Weighted clusters for the spin-1 bilinear-biquadratic model on the plaquette square lattice, J = (0.5, 1), b = 0.8

Spins 1 sit on the infinite plaquette square lattice. Its 2D cell has four sites (A1 to A4), and A2(0,−1) is A2 shifted by (0,−1) cells. Each cell's eight bonds form two symmetry classes:
class 1, J₁ = 0.5: A1–A2, A1–A4, A2–A3, A3–A4 (making squares)
class 2, J₂ = 1: A1–A2(0,−1), A1–A4(−1,0), A2–A3(−1,0), A3–A4(0,1) (making squares)
H = Σ J [Sᵢ·Sⱼ + b (Sᵢ·Sⱼ)²] counts each bond once, with b = 0.8 and ħ = 1. Bound the ground-state energy per site, e.

Bounds are rounded outwards (lower ones down, upper ones up). Unless stated otherwise, gaps and percentages come from the printed numbers.

Let c₁, c₂ be the means of ⟨S·S⟩ over each class and q₁, q₂ those of ⟨(S·S)²⟩ over each class. Then e = 0.5 c₁ + c₂ + 0.4 q₁ + 0.8 q₂. One bond has S·S = −2, −1, 1 at total spin 0, 1, 2, with levels 0.6, −0.1, 0.9 in class 1; 1.2, −0.2, 1.8 in class 2. Term by term, e ≥ −0.1 − 0.2 = −0.3000.

Any state bounds e from above. These repeat a unit along the given cell vectors, perhaps with commuting or disjoint gates on top, so that interval arithmetic can evaluate them on the infinite lattice.
optimized unit | repeated by | e ≤
four unentangled spins | (1,0) (0,1) | 0.9 + 10⁻⁶
two 8-site clusters | (2,0) (0,2) | 0.6875
two 8-site clusters joined by four 3-site and two 2-site gates | (2,0) (0,2) | 0.6682

For Anderson's cluster bound, spread one cell's total couplings, 2 for c₁, 4 for c₂, 1.6 for q₁ and 3.2 for q₂, over the matching terms in a cluster, to make an operator W. Averaged over its symmetry copies, ⟨W⟩ = 4e in the ground state, so e ≥ λ/4 for its lowest eigenvalue λ. The weights can be tuned, and other terms added with weights that cancel over equivalent places, since neither changes that average. These are five of 37 clusters tried with tuned weights, each the best trade-off of bound and simplicity in its size range, except IV, picked as a weaker contrast:
I, A1 with its four neighbours: A1, A2(0,−1), A4(−1,0), A2, A4
II, a class-2 bond with four of its six neighbours: A1, A2(0,−1), A4(−1,0), A3(−1,−1), A4, A3(0,−1)
III, a class-2 bond with its six neighbours: A1, A2(0,−1), A4(−1,0), A3(−1,−1), A4, A3(0,−1), A2, A1(0,−1)
IV, a square with four of its eight neighbours: A1, A2, A3(−1,0), A4(−1,0), A3, A4, A1(−1,0), A2(−1,0)
V, a class-2 bond with its six neighbours and two further sites: A1, A2(0,−1), A4(−1,0), A3(−1,−1), A4, A3(0,−1), A2, A1(0,−1), A3(−1,0), A4(−1,−1)

The table has certified lower bounds on e, with the number of free weights in brackets. The gap is from a row's best bound to the best trial state's energy, relative to 0.9318, that state's depth below the infinite-temperature energy 1.6.
cluster | sites | bonds by class | equal weights | tuned weights | added pair terms | added four-site terms | gap | seconds
I | 5 | 2+2 | 0.2357 | none free | none free | none free | 46% | <0.1
II | 6 | 2+5 | 0.2635 | 0.4066 (6) | none free | 0.4066 (7) | 28% | 0.2
III | 8 | 4+5 | 0.3582 | 0.4591 (8) | 0.4823 (14) | 0.4856 (34) | 20% | 2
IV | 8 | 8+2 | 0.0157 | 0.1752 (4) | none free | 0.1761 (5) | 53% | 0.6
V | 10 | 6+7 | 0.4070 | 0.4950 (12) | 0.5028 (28) | not run | 18% | 31
On V, tuned weights close 34% of the gap from 0.4070 and added pair terms 3.0%. The 6 sites of II beat the 8 of IV by 0.2305.

Number the sites of V from 1 to 10. Each row's terms share its weight evenly.
for | terms | equal weight | mean in a ground state of that W | tuned weight
c₁ | 1–5, 2–6 | 2/3 | −0.484 | 0.6
c₁ | 1–7, 2–8 | 2/3 | −0.552 | 0.91
c₁ | 3–9, 4–10 | 2/3 | −0.434 | 0.49
c₂ | 1–2 | 4/7 | −0.573 | 1.12
c₂ | 1–3, 2–4 | 8/7 | −0.547 | 1.87
c₂ | 3–4 | 4/7 | −0.868 | 0.5
c₂ | 5–6 | 4/7 | −0.939 | 0.13
c₂ | 7–9, 8–10 | 8/7 | −0.930 | 0.38
q₁ | 1–5, 2–6 | 8/15 | 1.250 | 0.42
q₁ | 1–7, 2–8 | 8/15 | 1.242 | 0.75
q₁ | 3–9, 4–10 | 8/15 | 1.260 | 0.43
q₂ | 1–2 | 16/35 | 1.220 | 0.92
q₂ | 1–3, 2–4 | 32/35 | 1.234 | 1.49
q₂ | 3–4 | 16/35 | 1.108 | 0.37
q₂ | 5–6 | 16/35 | 1.058 | 0.11
q₂ | 7–9, 8–10 | 32/35 | 1.071 | 0.31
Equal weights let c₂ be −0.939 on 5–6 but −0.547 on the equivalent 1–3. Tuning gives these two terms the weights 0.13 and 0.94, and both means become −0.665 in a mixture of the tuned W's lowest states. For total Sᶻ = 0, 1, 2, 3, 4, W's lowest levels are 1.9794, 1.9794, 1.9794, 2.1096, 2.2283, and no other sector goes below the least of them. With these rounded weights, interval Cholesky factorization proves W ≥ 1.9794, so e ≥ 0.4948. The table's 0.4950 comes from a separate certificate, with the weights tuned to seven decimals.

That optimum still tells apart operators that the lattice makes equivalent. Added terms equalize the sets (a), (b) and (c) in turn, each the best of up to four tried, using six of the 16 further free weights.
set | added terms | mean just before its turn | weight
(a) | S·S on 1–6, 2–5 | 0.323 | 0.07
(a) | S·S on 1–9, 2–10 | 0.076 | −0.05
(a) | S·S on 3–7, 4–8 | 0.384 | −0.02
(b) | S·S on 1–8, 2–7 | −0.120 | 0.18
(b) | S·S on 3–5, 4–6 | −0.245 | −0.08
(b) | S·S on 3–10, 4–9 | −0.245 | −0.1
(c) | (S·S)² on 1–8, 2–7 | 1.284 | 0.19
(c) | (S·S)² on 3–5, 4–6 | 1.193 | −0.1
(c) | (S·S)² on 3–10, 4–9 | 1.206 | −0.09
The 16 earlier weights are now 0.79, 0.82, 0.39, 1.17, 1.9, 0.51, 0.13, 0.29, 0.59, 0.65, 0.36, 0.88, 1.51, 0.44, 0.11, 0.26. With this rounding, W ≥ 2.0034, so e ≥ 0.5008, a gain of 0.006. With unrounded weights, the three steps bring 35%, 32% and 34% of the gain (101% in all, owing to rounding). The table's 0.5028 comes from a separate certificate, with all 28 free weights tuned to seven decimals.

The best lower bound is the table's entry for V with added pair terms, whose certificate isn't printed. So 0.5028 ≤ e ≤ 0.6682, which is 0.2318 to 0.3972 below the unentangled state's 0.9. Diagonalizing 12 sites with periods (1,1) (1,−2) gives an uncertified 0.5418.
uncertified mean | optimum of cluster V | best trial state | difference × coefficient in e
c₁ | −0.6226 | −0.5576 | 0.0325
c₂ | −0.6781 | −0.8171 | −0.1390
q₁ | 1.2458 | 1.5717 | 0.1304
q₂ | 1.2424 | 1.4193 | 0.1415
The last column adds up to 0.1654, which is cluster V's gap.

Retuning cluster III, without added terms, at other values of b gives these bounds, beside its uncertified means:
b | e ≥ | c₁ | c₂ | q₁ | q₂
0.2 | −1.2162 | −1.13 | −1.33 | 2.10 | 2.33
0.4 | −0.5542 | −1.11 | −1.29 | 2.04 | 2.21
0.6 | 0.0567 | −0.85 | −1.00 | 1.60 | 1.67
1 | 0.8095 | −0.59 | −0.60 | 1.14 | 1.13
1.2 | 1.1438 | −0.55 | −0.56 | 1.10 | 1.09
1.6 | 1.7893 | −0.51 | −0.50 | 1.06 | 1.06
Used as a trial state at another b, the original ground state has energy e + (0.5 q₁ + q₂)(b − 0.8), which can't be below that row's bound. Since e ≤ 0.6682, b = 0.4 gives 0.5 q₁ + q₂ ≤ (−0.5542 − 0.6682)/(−0.4) ≤ 3.056.